Is (t, μ⁺, e⁻) bound?

With rounded mass ratios and Coulomb forces alone, (t, μ⁺, e⁻) has masses 5500, 210 and 1 and charges 1, 1 and −1. In the 3D continuum (ħ = 1),
H = p₁²/11000 + p₂²/420 + p₃²/2 + 1/r₁₂ − 1/r₁₃ − 1/r₂₃.
E is the bottom of the spectrum at zero total momentum.

Final and intermediate bounds are rounded outwards (lower ones down, upper ones up), with their coefficients rounded in the safe direction. Percentages come from the printed numbers.

1. The threshold. The atom 13 has reduced mass 5500/5501 and energy −2750/5501 and the atom 23 has reduced mass 210/211 and energy −105/211, so binding means E < −2750/5501 ≈ −0.49991.

2. One exponential. Any state's mean energy bounds E from above. Put r₁₂ = x + y, r₁₃ = x + z, r₂₃ = y + z, with volume r₁₂r₁₃r₂₃ dx dy dz. For the weight exp(−αx − βy − γz), let Π = αβγ. In units of 1/Π³, the overlap (the integral of 1) is 2(α + β + γ)(αβ + αγ + βγ) − 4Π, and the integral of 1/r₁₂ is 2α²β² + (α + β + γ)Π. By parts, ψ = e^(−F) has ⟨p²⟩ = ⟨∇²F⟩/2. Between two exponentials with exponents a, b and a′, b′ at a particle, its p² gives (a + b)(a′ + b′) − (ab′ + a′b)(1 − cos θ), with θ the angle there, and the integral of 1 − cos θ₁ is 4α²(β + γ). Take ψ = exp(−r₁₂/2 − 6r₁₃).
ψ² has (α, β, γ) = (13, 1, 12), Π = 156 and overlap 2·26·181 − 4·156 = 8788. 1/r₁₂ gives 2·13² + 4056 = 4394, 1/r₁₃ gives 2·156² + 4056 = 52728 and 1/r₂₃ gives 2·12² + 4056 = 4344.
Then p₁² gives (1/2)·4394 + 6·52728 = 318565, p₂² gives (1/2)·4394 = 2197 and p₃² gives 6·52728 = 316368. The kinetic energy is (1/11000)·318565 + (1/420)·2197 + (1/2)·316368 ≈ 158218.2 and the net attraction is −4394 + 52728 + 4344 = 52678.
Multiplying the exponents by λ gives ⟨H⟩ ≤ 18.0039λ² − 5.99431λ. At λ ≈ 0.1665, E ≤ −5.99431²/(4·18.0039) ≤ −0.49894. That is 0.19% above −2750/5501.

3. Two exponentials. Take ψ = φ + χ, with φ = exp(−r₁₂ − 9r₁₃ − 2r₂₃) and χ = exp(−r₁₂ − 2r₁₃ − 9r₂₃).
φ² has (α, β, γ) = (20, 6, 22), Π = 2640 and overlap 2·48·692 − 4·2640 = 55872. 1/r₁₂ gives 2·120² + 126720 = 155520, 1/r₁₃ gives 2·440² + 126720 = 513920 and 1/r₂₃ gives 2·132² + 126720 = 161568.
Then p₁² gives 155520 + 9·513920 = 4780800, p₂² gives 155520 + 2·161568 = 478656 and p₃² gives 9·513920 + 2·161568 = 4948416. The kinetic energy is (1/11000)·4780800 + (1/420)·478656 + (1/2)·4948416 = 953176176/385 and the net attraction is −155520 + 513920 + 161568 = 519968.
φχ has (α, β, γ) = (13, 13, 22), Π = 3718 and overlap 2·48·741 − 4·3718 = 56264. 1/r₁₂ gives 2·169² + 178464 = 235586, 1/r₁₃ gives 2·286² + 178464 = 342056 and 1/r₂₃ gives 2·286² + 178464 = 342056. The three 1 − cos θ give 23660, 23660 and 50336.
Then p₁² gives 30·56264 − 11·23660 = 1427660, p₂² gives 30·56264 − 11·23660 = 1427660 and p₃² gives 121·56264 − 85·50336 = 2529384. The kinetic energy is (1/11000)·1427660 + (1/420)·1427660 + (1/2)·2529384 ≈ 1268221 and the net attraction is −235586 + 342056 + 342056 = 448526.
χ² has (α, β, γ) = (6, 20, 22), Π = 2640 and overlap 2·48·692 − 4·2640 = 55872. 1/r₁₂ gives 2·120² + 126720 = 155520, 1/r₁₃ gives 2·132² + 126720 = 161568 and 1/r₂₃ gives 2·440² + 126720 = 513920.
Then p₁² gives 155520 + 2·161568 = 478656, p₂² gives 155520 + 9·513920 = 4780800 and p₃² gives 2·161568 + 9·513920 = 4948416. The kinetic energy is (1/11000)·478656 + (1/420)·4780800 + (1/2)·4948416 ≈ 2485634 and the net attraction is −155520 + 161568 + 513920 = 519968.
Relative to φ², the other two have the weights 2·(120/169)³ ≈ 0.7160010 and (1)³ = 1. The sums are about 152029 for the norm, 5869460 for the kinetic energy and 1361080 for the attraction.
Multiplying the exponents by λ gives ⟨H⟩ ≤ 38.6076λ² − 8.95276λ. At λ ≈ 0.1159, E ≤ −8.95276²/(4·38.6076) ≤ −0.51901.

Result: E ≤ −0.51901. The system is bound by at least 0.51901 − 2750/5501 ≥ 0.01910, or about 3.8% of the atom's binding energy, which step 2's state missed.
Step 3's state has ⟨1/r₁₂⟩ ≤ 0.366, ⟨1/r₁₃⟩ ≈ 0.702 and ⟨1/r₂₃⟩ ≈ 0.702. So it stays below −2750/5501 while the coefficient of 1/r₁₂ is under 1 + 0.01910/0.366 ≥ 1.052.